Rydberg blockade on a 13-site patch of the kagome lattice, at detuning Δ = 0

13 atoms sit on a triangular grid of spacing 1 (dots are empty):
   1   2   3   4
 5   .   6   .   7
   8   9  10  11
 .  12   .  13   .
A radius of 1.9 blockades 32 pairs. No such pair may be doubly excited. In units of half the Rabi frequency, H = −Σ σˣᵢ − Δk on the allowed configurations, where k counts excited atoms and Δ = 0. Bound the lowest energy E₀.

Bounds, including those on Hψ/ψ, ⟨k⟩ and the cliques' levels, are rounded outwards (lower ones down, upper ones up). Widths come from the printed bounds.

Keeping the blockade only inside the cliques {1,2,6}, {3,4,7}, {5}, {8,9,12}, {10,11,13} enlarges the space, which can only lower the energy. Each clique is then a superatom whose drive grows as √size, with lowest level −√3 > −1.733 and −√1 = −1, so E₀ ≥ −4×1.733 − 1 = −7.932.

Off-diagonal elements are ≤ 0, so E₀ ≥ min Hψ/ψ for any ψ > 0 (Barta). The N(k) configurations with k excitations leave at most F(k) atoms free to be excited. Take ψ = 0.62ᵏ. Then Hψ/ψ (last column) is lowest for an excited set that leaves the most free:
k | N | such a set | its free atoms | F | −k/0.62 − 0.62F ≥
0 | 1 | {} | {1…13} | 13 | −8.06
1 | 13 | {12} | {1…7,11,13} | 9 | −7.2
2 | 46 | {12,13} | {1…7} | 7 | −7.57
3 | 52 | {5,12,13} | {3,4,6,7} | 4 | −7.32
4 | 18 | {5,6,7,12} | {13} | 1 | −7.08
5 | 1 | {5,6,7,12,13} | {} | 0 | −8.07
So this ψ gives E₀ ≥ −8.07. From above, ψ = 0.5ᵏ weights the rows by N×0.25ᵏ ≈ 1, 3.25, 2.88, 0.813, 0.0703, 0.000977. The unrounded weights give ⟨k⟩ ≥ 1.463, so E₀ ≤ −(2/0.5)⟨k⟩ ≤ −5.85.

Now let ψ be any function of k. Barta gives E₀ ≥ −7.4 if every ratio r(k) = ψ(k+1)/ψ(k) has F(k)r(k) ≤ 7.4 − k/r(k−1). Rounding each down:
  r(0) = 7.4/13 → 0.569
  r(1) = (7.4 − 1/0.569)/9 → 0.626
  r(2) = (7.4 − 2/0.626)/7 → 0.6
  r(3) = (7.4 − 3/0.6)/4 → 0.6
  r(4) = (7.4 − 4/0.6)/1 → 0.733
and finally 7.4 − 5/0.733 ≈ 0.58 ≥ 0. This is a tridiagonal eigenproblem with squared off-diagonals (k+1)F(k) = 13, 18, 21, 16, 5. Rayleigh's upper bound replaces F(k) by its mean (k+1)N(k+1)/N(k), giving 13, 2²×46/13 ≈ 14.2, 3²×52/46 ≈ 10.2, 4²×18/52 ≈ 5.54, 5²×1/18 ≈ 1.39.

Or each excited atom brings its own factor:
atoms | neighbours | factor | true occupation ≈
12, 13 | 12: {8,9,10} | 0.66 | 0.33
1, 4 | 1: {2,5,6,8} | 0.53 | 0.13
5, 7 | 5: {1,2,8,9} | 0.66 | 0.18
2, 3 | 2: {1,3,5,6,9} | 0.53 | 0.11
8, 11 | 8: {1,5,6,9,12} | 0.53 | 0.07
9, 10 | 9: {2,5,6,8,10,12,13} | 0.53 | 0.03
6 | 6: {1,2,3,4,8,9,10,11} | 0.66 | 0.08
Of the 131 configurations, none is worse than the first of these three:
  {5,6,7,12,13} excited, none free: −5/0.66 ≥ −7.576
  {2,4,8,10} excited, none free: −4/0.53 ≥ −7.548
  none excited, all free: −8×0.53 − 5×0.66 ≥ −7.540
So E₀ ≥ −7.576, against −8.07 with one factor.

Barta's and Rayleigh's bounds, each optimized separately, with parameters counted after symmetry and widths relative to the 6.0863 that driving provably gains:
  ψ(k), from the two tridiagonal eigenvalues (5 parameters): [−7.3904, −5.8985], 25%
  a factor per excited atom (7 parameters): [−7.5499, −6.0473], 25%
  × a function of k (11 parameters): [−6.6779, −6.0589], 10%
  × a factor per free atom (18 parameters): [−6.2082, −6.0840], 2.0%
  × pair factors at distance 2 in the blockade graph (36 parameters): [−6.1218, −6.0859], 0.59%
  eigenvector (all 131 configurations): [−6.0864, −6.0863]

Eigenvectors also give E₀ ≥ −5.6693 at Δ = −0.25 and −6.5567 at 0.25. By concavity in Δ, the ground state's ⟨k⟩ lies between 4(6.0863 − 5.6693) = 1.668 and 4(6.5567 − 6.0863) = 1.8816.